Which solvable potential comes closest to an algebraically screened charge?

In the continuum in three dimensions, H = −½∇² + V(r) in atomic units, with V(r) = −1/(r(1 + 0.002r)³). With n radial nodes, bound the levels (n = 0, ℓ = 0), (n = 1, ℓ = 0), (n = 1, ℓ = 1) and (n = 2, ℓ = 0) by pointwise comparison with solvable potentials. Errors, in brackets, are relative to the binding energy.

Bounds are rounded outwards (lower ones down, upper ones up); bounds on U − W may have an extra margin. Errors and the gap come from the printed numbers.

Let U be V plus the centrifugal term. If U − W ≥ c everywhere, min–max puts each level above c plus W's level, and U − W ≤ c puts it below. Each c is proved in interval arithmetic, for rounded parameters. Only some of the forms tried are listed. On each side the last is the best, leaving aside any that barely improves on a simpler one or whose fitted range far exceeds the state's radius. Errors are measured from the middle of the node count's interval.

For n = 0, ℓ = 0, U = −1/(r(1 + 0.002r)³), and a validated node count gives −0.4940358 < E < −0.4940357.
- The Coulomb form, W = ½[s(s − 1)/r² − b/r], has the level ½[−b²/(2n + 2s)²]. With s = 1 and b = 2: W = −1/r and U − W ≥ 0, tightest at r = ∞. Adding ½[−(2/2)²] ≈ −0.50000 gives E ≥ −0.5000 (1.2%).
- From below, the search found no gain, after rounding, from moving s away from 1 in the Coulomb form.
- The oscillator form, W = ½[s(s − 1)/r² + b²r²], has the level ½[b(4n + 2s + 1)]. With s = 1 and b = 0.301: W = 0.0453005r² and U − W ≤ −0.6677, tightest at r ≈ 2.2. Adding ½[0.301·3] ≈ 0.4515 gives E ≤ −0.216 (56%).
- Coulomb, with s = 1 and b = 2: W = −1/r and U − W ≤ 0.006, tightest at r = 0. Adding ½[−(2/2)²] ≈ −0.5000000 gives E ≤ −0.494000 (0.0072%).
- From above, the search found no gain from moving s away from 1 in the Coulomb and oscillator forms.
The gap is 1.2%. This is how far the two best curves lie from U:
r | 0.28 | 0.66 | 1.3 | 2.4 | 3.8
probability inside r | 2% | 15% | 48% | 86% | 98%
Coulomb, below | 0.0060 | 0.0060 | 0.0060 | 0.0059 | 0.0059
Coulomb, above | 7×10⁻⁶ | 0.00002 | 0.00003 | 0.0001 | 0.0001

For n = 1, ℓ = 0, U = −1/(r(1 + 0.002r)³), and a validated node count gives −0.119140752 < E < −0.119140751.
- Coulomb, with s = 1 and b = 2: W = −1/r and U − W ≥ 0, tightest at r = ∞. Adding ½[−(2/4)²] ≈ −0.12500 gives E ≥ −0.1250 (4.9%).
- Kratzer, with s = 0.98 and b = 1.97: W = −0.0098/r² − 0.985/r and U − W ≥ 0, tightest at r ≈ 1.3 and ∞. Adding ½[−(1.97/3.96)²] ≈ −0.12374 gives E ≥ −0.1238 (3.9%).
- The Eckart form, W = ½[s(s − 1)α²/sinh²(αr) − bα coth(αr)], has the level ½[−b²/(2n + 2s)² − α²(n + s)²] if b > 2α(n + s)². With α = 0.0083, s = 1 and b = 2: W = −0.0083 coth(0.0083r) and U − W ≥ 0.005996542, tightest at r ≈ 6.8. Adding ½[−(2/4)² − 0.0166²] ≈ −0.125137780 gives E ≥ −0.11914124 (0.00041%).
- Coulomb, with s = 1 and b = 2: W = −1/r and U − W ≤ 0.006, tightest at r = 0. Adding ½[−(2/4)²] ≈ −0.125000 gives E ≤ −0.11900 (0.12%).
- Eckart, with α = 0.006, s = 1 and b = 2: W = −0.006 coth(0.006r) and U − W ≤ 0.0060001, tightest at r = 0 and ∞. Adding ½[−(2/4)² − 0.012²] ≈ −0.1250720 gives E ≤ −0.119071 (0.059%).

For n = 1, ℓ = 1, U = −1/(r(1 + 0.002r)³) + 1/r², and a validated node count gives −0.049843 < E < −0.049842.
- Coulomb, with s = 2 and b = 2: W = 1/r² − 1/r and U − W ≥ 0, tightest at r = ∞. Adding ½[−(2/6)²] ≈ −0.05556 gives E ≥ −0.0556 (12%).
- Kratzer, with s = 1.93 and b = 1.9: W = 0.89745/r² − 0.95/r and U − W ≥ −0.0002, tightest at r ≈ 4.1 and ∞. Adding ½[−(1.9/5.86)²] ≈ −0.05256 gives E ≥ −0.0528 (5.9%).
- Oscillator, with s = 2 and b = 0.0109: W = 1/r² + 0.000059405r² and U − W ≤ −0.06819, tightest at r ≈ 20. Adding ½[0.0109·9] ≈ 0.04905 gives E ≤ −0.0191 (62%).
- Coulomb, with s = 2 and b = 1.99: W = 1/r² − 0.995/r and U − W ≤ 0.005324, tightest at r ≈ 15. Adding ½[−(1.99/6)²] ≈ −0.055001 gives E ≤ −0.04967 (0.35%).

For n = 2, ℓ = 0, U = −1/(r(1 + 0.002r)³), and a validated node count gives −0.04986411 < E < −0.04986410.
- Coulomb, with s = 1 and b = 2: W = −1/r and U − W ≥ 0, tightest at r = ∞. Adding ½[−(2/6)²] ≈ −0.05556 gives E ≥ −0.0556 (12%).
- Kratzer, with s = 0.98 and b = 1.97: W = −0.0098/r² − 0.985/r and U − W ≥ 0, tightest at r ≈ 1.3 and ∞. Adding ½[−(1.97/5.96)²] ≈ −0.05463 gives E ≥ −0.0547 (9.7%).
- Eckart, with α = 0.0081, s = 1 and b = 2: W = −0.0081 coth(0.0081r) and U − W ≥ 0.00598493, tightest at r ≈ 15. Adding ½[−(2/6)² − 0.0243²] ≈ −0.05585080 gives E ≥ −0.0498659 (0.0036%).
- Coulomb, with s = 1 and b = 1.99: W = −0.995/r and U − W ≤ 0.005324, tightest at r ≈ 15. Adding ½[−(1.99/6)²] ≈ −0.055001 gives E ≤ −0.04967 (0.39%).
- Eckart, with α = 0.0058, s = 1 and b = 2: W = −0.0058 coth(0.0058r) and U − W ≤ 0.006001, tightest at r = 0. Adding ½[−(2/6)² − 0.0174²] ≈ −0.055707 gives E ≤ −0.04970 (0.33%).

By these comparisons, the step from (n = 2, ℓ = 0) up to (n = 1, ℓ = 1) is between −0.0031 and 0.0002, which leaves their order open.